A Delsarte–Yudin test of the axes through the 2-element subsets of 13 objects as a ground state of exp(−r²) on ℝP¹¹

N = 78 undirected axes in ℝ¹² act as classical particles. Two at an angle θ have the distance r = sin θ. The energy E sums exp(−r²) over all 3003 pairs, and E₀ is its minimum. The candidate is the axes through the vectors in ℝ¹³ with 2 entries 11 and 11 entries −2, normalized, in the hyperplane of zero sum.

Bounds are rounded outwards (lower ones down, upper ones up). Unlike other decimals, differences from a bound (also as percentages) use its printed value.

Each has squared length 286. Moving j of the positive entries, in C(2, j) C(11, j) ways, lowers the dot product by 169j, so the inner product of the unit vectors is 1 − (13/22)j. For axes these inner products are squared.

With t = cos²θ, a pair has f(t) = exp(t − 1). The zonal polynomials of ℝP¹¹ are P₁ = (12t − 1)/11, P₂ = (224t² − 84t + 3)/143, P₃ = (384t³ − 288t² + 48t − 1)/143, … Decimals are calculated from unrounded values, and then rounded.
t | partners n | f | P₁ | P₂ | P₃
4/121 | 55 | 0.380244 | −73/1331 | 527/161051 | 0.0019994
81/484 | 22 | 0.4348976 | 122/1331 | −5388/161051 | 0.0053616
So E/N = ½ Σ n f = 15.24058. The candidate's structure factors S_k = 1 + Σ n P_k are S₁ = 0, S₂ = 6500/14641, S₃ = 1.2279, so it's a 1-design. Any configuration's S_k are sums of squares, and for h = Σ c_k P_k,
2E/N = 78c₀ − h(1) + Σ n (f − h) + Σ_(k≥1) c_k S_k.
A bound needs h ≤ f and c₁, c₂, … ≥ 0.

Interpolating f at its own 4/121, 4/121, 81/484, 81/484 gives Newton coefficients 0.380244, 0.380244, 0.1989266, 0.06780618, and h = 0.4021866 + 0.4099075 P₁ + 0.1493523 P₂ + 0.02525074 P₃. It proves E₀/N ≥ 15.1919, and misses the candidate by (c₂S₂ + c₃S₃)/2 ≈ 0.0487.

With S₁ = 0 the 77 partners have the mean t = 1/14, so Jensen's inequality suggests a tangent there. At t = 1/14, f = 0.3951178 and f′ = 0.3951178, so the tangent is h = 0.3998215 + 0.3621913 P₁. The slack f − h = (t − 1/14)² f⁽²⁾(ξ)/2 is nonnegative, like every derivative of f. Hence E₀/N ≥ (78c₀ − h(1))/2 ≈ (78 × 0.3998215 − 0.7620128)/2, and
15.2120 ≤ E₀/N ≤ 15.2406.

These bounds differ by 0.0286, which is 12% of the 0.244 saved over random positions. Of the slack, 27.7% comes from t = 4/121 and 72.3% from t = 81/484. The candidate is not a ground state: numerical descent reaches a verified E/N ≤ 15.2196, which is below the candidate's E/N by 0.0210, or 73% of the gap. So 15.2120 ≤ E₀/N ≤ 15.2196.